Critical couplings of the tail 1/r⁴ + 1/r⁶ outside a hard core in two dimensions, from Birman–Schwinger traces

In the continuum in two dimensions, H = −∇² − g v(r) (ħ = 1, mass ½), with v(r) = 1/r⁴ + 1/r⁶ outside a hard core at r = 1, where the wavefunction vanishes. Bound states with |m| = 1 appear at couplings g₁ < g₂ < …. Bound the first two from the sums Tₙ = Σⱼ gⱼ⁻ⁿ, then repeat for |m| = 2 and for |m| = 3.

Bounds are rounded outwards (lower ones down, upper ones up). Percentages come from the printed numbers.

At zero energy the decaying radial function is f/r, with f″ − f′/r = −g v f and f(∞) = 1. It fits the core when the Jost function D(g) = f(1) vanishes. In f = Σ(−g)ⁿfₙ, with f₀ = 1, the step from v fₙ to fₙ₊₁ turns r^(−p) into r^(2−p)/((p − 2)p). With D = Σ(−g)ⁿdₙ:

v f₀ = 1/r⁴ + 1/r⁶
f₁ = 1/(8r²) + 1/(24r⁴)
d₁ = 1/8 + 1/24 = 1/6 ≈ 0.1666667
v f₁ = 1/(8r⁶) + 1/(6r⁸) + 1/(24r¹⁰)
f₂ = 1/(192r⁴) + 1/(288r⁶) + 1/(1920r⁸)
d₂ = 1/192 + 1/288 + 1/1920 = 53/5760 ≈ 0.009201389
v f₂ = 1/(192r⁸) + 5/(576r¹⁰) + 23/(5760r¹²) + 1/(1920r¹⁴)
f₃ = 1/(9216r⁶) + 1/(9216r⁸) + 23/(691200r¹⁰) + 1/(322560r¹²)
d₃ = 1/9216 + 1/9216 + 23/691200 + 1/322560 = 613/2419200 ≈ 0.0002533896
v f₃ = 1/(9216r¹⁰) + 1/(4608r¹²) + 49/(345600r¹⁴) + 11/(302400r¹⁶) + 1/(322560r¹⁸)
f₄ = 1/(737280r⁸) + 1/(552960r¹⁰) + 7/(8294400r¹²) + 11/(67737600r¹⁴) + 1/(92897280r¹⁶)
d₄ = 1/737280 + 1/552960 + 7/8294400 + 11/67737600 + 1/92897280 = 13597/3251404800 ≈ 4.181885×10⁻⁶
d₅ ≈ 4.598152×10⁻⁸, d₆ ≈ 3.609893×10⁻¹⁰

Decimals are shown rounded, and later steps use unrounded values. D is the determinant Π(1 − g/gⱼ) of a positive kernel, so T₁ = d₁, T₂ = d₁T₁ − 2d₂, and so on by Newton's identities:

T₂ = 1/36 − 53/2880 = 3/320 = 0.009375
T₃ = 1/640 − 53/34560 + 613/806400 = 1909/2419200 ≈ 0.0007891038
T₄ = 1909/14515200 − 53/614400 + 613/14515200 − 13597/812851200 = 4793/67737600 ≈ 0.00007075834
T₅ ≈ 6.440659×10⁻⁶, T₆ ≈ 5.886113×10⁻⁷

Positivity means Tₙ^(−1/n) < g₁ < Tₙ₋₁/Tₙ. By Bonferroni's inequalities, the first zero of D cut off at order n is a lower bound for odd n and an upper one for even n. A validated node count gives 10.92468 < g₁ < 10.92469, and brackets give each printed bound's relative error, from the middle of that interval.

n | Tₙ^(−1/n) | Tₙ₋₁/Tₙ | zero at order n
1 | 6.0 (45%) | none | 6.0 (45%)
2 | 10.32 (5.5%) | 17.8 (63%) | none
3 | 10.82 (0.96%) | 11.89 (8.8%) | 10.00 (8.5%)
4 | 10.903 (0.20%) | 11.16 (2.2%) | 11.12 (1.8%)
5 | 10.9197 (0.046%) | 10.987 (0.57%) | 10.909 (0.14%)
6 | 10.9235 (0.011%) | 10.943 (0.17%) | 10.9257 (0.0093%)

Four traces also define a 2×2 Ritz problem, (T₁ − gT₂)(T₃ − gT₄) = (T₂ − gT₃)², or g² − 108.0579g + 36475200/34007 = 0. Its roots G₁ ≈ 11.05747 and G₂ ≈ 97.0005 give g₁ ≤ 11.06, 1.7 times closer than T₃/T₄, and g₂ ≤ 97.1. Taking G₂⁻⁴ ≈ 1.13×10⁻⁸ out of T₄ raises that trace's bound from 10.90324 to g₁ ≥ 10.90367, which removes 2.0% of its error. Taking G₁⁻² ≈ 0.0081788 out of T₂ gives g₂ ≥ 28.9, which is 22% below the node count's g₂ ≈ 37.173.

For |m| = 2, the divisor is (p − 2)(p + 2):
v f₀ = 1/r⁴ + 1/r⁶
f₁ = 1/(12r²) + 1/(32r⁴)
d₁ = 1/12 + 1/32 = 11/96 ≈ 0.1145833
v f₁ = 1/(12r⁶) + 11/(96r⁸) + 1/(32r¹⁰)
f₂ = 1/(384r⁴) + 11/(5760r⁶) + 1/(3072r⁸)
d₂ = 1/384 + 11/5760 + 1/3072 = 223/46080 ≈ 0.004839410
v f₂ = 1/(384r⁸) + 13/(2880r¹⁰) + 103/(46080r¹²) + 1/(3072r¹⁴)
f₃ = 1/(23040r⁶) + 13/(276480r⁸) + 103/(6451200r¹⁰) + 1/(589824r¹²)
d₃ = 1/23040 + 13/276480 + 103/6451200 + 1/589824 = 33469/309657600 ≈ 0.0001080839
d₄ = 23143/15414067200
T₂ = 121/9216 − 223/23040 = 53/15360 ≈ 0.003450521
T₃ = 583/1474560 − 2453/4423680 + 33469/103219200 = 51127/309657600 ≈ 0.0001651082
T₄ ≈ 0.000018918645 − 0.000016698484 + 0.000012384613 − 6.005683×10⁻⁶ ≈ 8.599091×10⁻⁶
Then g² − 172.4042g + 2909.007 = 0, so 18.467 ≤ g₁ ≤ 18.96 and, from T₂, 38.6 ≤ g₂ ≤ 154.

For |m| = 3, the divisor is (p − 2)(p + 4):
v f₀ = 1/r⁴ + 1/r⁶
f₁ = 1/(16r²) + 1/(40r⁴)
d₁ = 1/16 + 1/40 = 7/80 = 0.0875
v f₁ = 1/(16r⁶) + 7/(80r⁸) + 1/(40r¹⁰)
f₂ = 1/(640r⁴) + 7/(5760r⁶) + 1/(4480r⁸)
d₂ = 1/640 + 7/5760 + 1/4480 = 121/40320 ≈ 0.003000992
v f₂ = 1/(640r⁸) + 1/(360r¹⁰) + 29/(20160r¹²) + 1/(4480r¹⁴)
f₃ = 1/(46080r⁶) + 1/(40320r⁸) + 29/(3225600r¹⁰) + 1/(967680r¹²)
d₃ = 1/46080 + 1/40320 + 29/3225600 + 1/967680 = 547/9676800 ≈ 0.00005652695
d₄ ≈ 6.795869×10⁻⁷
T₂ = 49/6400 − 121/20160 = 667/403200 ≈ 0.001654266
T₃ = 667/4608000 − 121/460800 + 547/3225600 = 1669/32256000 ≈ 0.00005174231
T₄ ≈ 4.5274523×10⁻⁶ − 4.9644388×10⁻⁶ + 4.9461082×10⁻⁶ − 2.7183476×10⁻⁶ ≈ 1.790774×10⁻⁶
Then g² − 249.3329g + 6280.409 = 0, so 27.33 ≤ g₁ ≤ 28.44 and, from T₃, 49.5 ≤ g₂ ≤ 221.

In these two cases node counts give g₁ ≈ 18.546 and 27.531, and g₂ ≈ 52.228 and 68.640, so g₂/g₁ goes from 3.40 to 2.82 and 2.49. Bargmann's 1/T₁ now falls short of g₁ by 53% and 58%, and T₂^(−1/2) by 8.2% and 11%. Since 28.44 < 28.9, the first |m| = 3 level binds before the second |m| = 1 level.